The best order of 5 unequal ions in a linear harmonic trap

5 classical particles move on the x axis: 3 of kind A (charge q = 1, trap energy 0.5x²), 1 of kind B (charge q = 6, trap energy 0.5x²) and 1 of kind C (charge q = 9, trap energy 0.5x²). A pair at distance r adds qq′/r. Find the order in the ground state, and enclose its energy E₀.

Bounds, including the cost of other orders, are rounded outwards (lower ones down, upper ones up), and the closest rival's energy down and its slack up. Percentages come from the printed bounds.

Clusters first. Write each trap energy as kx²/2. The k total 5, so Lagrange's identity bounds the trap energy below by Σ_pairs kk′r²/10, and each pair can be minimized alone.
pair | number | energy | best r | minimum
AA | 3 | (1/10)r² + 1/r | 1.71 | 0.8772
AB | 3 | (1/10)r² + 6/r | 3.107 | 2.8965
AC | 3 | (1/10)r² + 9/r | 3.557 | 3.7954
BC | 1 | (1/10)r² + 54/r | 6.463 | 12.5323
So E₀ ≥ 35.23. The sum of a triple's three such pair energies has the minimum (certified as below) AAA 2.936 (×1), AAB 6.980 (×3), AAC 8.779 (×3), BAC 19.228 (×3). Each pair lies in 3 triples, and dividing the total by 3 gives E₀ ≥ 35.96. The 5 clusters of 4, divided by 3, give 36.48.

In a fixed order each pair energy is convex in x′ − x, so it lies above its tangent at trial positions, a constant force qq′/r². The particles then decouple. With G the net force on one from the others, minimizing kx²/2 − Gx gives E ≥ E_trial − Σ (kx − G)²/(2k) for that whole order. Take BAAAC at −3.3, −1, −0.1, 0.8, 3.5. For each later particle, a row gives the distance, the pair energy and the force on that particle.
B₁ | 2.3, 2.6087, 1.134 | 3.2, 1.875, 0.586 | 4.1, 1.4634, 0.357 | 6.8, 7.9412, 1.168
A₂ | 0.9, 1.1111, 1.235 | 1.8, 0.5556, 0.309 | 4.5, 2, 0.444
A₃ | 0.9, 1.1111, 1.235 | 3.6, 2.5, 0.694
A₄ | 2.7, 3.3333, 1.235
particle | G | kx | slack
B₁ | −3.245 | −3.3 | 0.0015
A₂ | −0.854 | −1 | 0.011
A₃ | −0.108 | −0.1 | 3.2×10⁻⁵
A₄ | 0.666 | 0.8 | 0.0090
C₅ | 3.541 | 3.5 | 0.00084
The rows' pair energies sum to 13.8883 + 3.6667 + 3.6111 + 3.3333, and the trap adds 12.3950. The minimum for BAAAC is therefore in [36.872, 36.895].

trial for BAAAC | lower | upper | gap/E₀
equal spacing 1.7 from −3.4, matched to the equilibrium | 24 | 41 | 46%
equilibrium rounded to 0.1 | 36.872 | 36.895 | 0.062%
equilibrium rounded to 0.01 | 36.88883 | 36.88935 | 0.0014%
equilibrium rounded to 0.001 | 36.8892756 | 36.8892804 | 1.3×10⁻⁵%
Measured from the final upper bound, the cluster bounds leave 4.5%, 2.5% and 1.1%.

The closest rival, ABAAC, taken at −3.2, −1.7, 0.1, 1, 3.8, has the unbalanced forces 0.201, −0.093, −0.048, −0.034, −0.026, so it can't go below its energy less its slack, 42.248 − 0.027 = 42.221. Certifying all 10 orders (up to reflection) at their equilibria, in interval arithmetic, took 0.01 s.
rank | order | spacings | E, at least
1 | BAAAC | 2.30, 0.87, 0.88, 2.73 | 36.8892794
2 | ABAAC | 1.46, 1.78, 0.90, 2.80 | 42.24
3 | ACAAB | 1.68, 2.09, 0.90, 2.38 | 44.31
4 | AABAC | 0.85, 1.42, 1.70, 2.90 | 44.72
5 | AAABC | 0.86, 0.78, 1.52, 3.82 | 45.18
6 | AACAB | 0.85, 1.67, 1.95, 2.48 | 47.51
7 | AAACB | 0.86, 0.79, 1.81, 3.66 | 47.65
8 | ABACA | 1.40, 1.89, 2.19, 1.63 | 50.54
9 | AABCA | 0.82, 1.35, 3.23, 1.58 | 54.03
10 | AACBA | 0.83, 1.60, 3.19, 1.35 | 54.77
The first equilibrium's energy is at most 36.8892795. So 36.8892794 ≤ E₀ ≤ 36.8892795, and the ground state is BAAAC. Any inequivalent order costs at least 5.3 more, about 14% of E₀.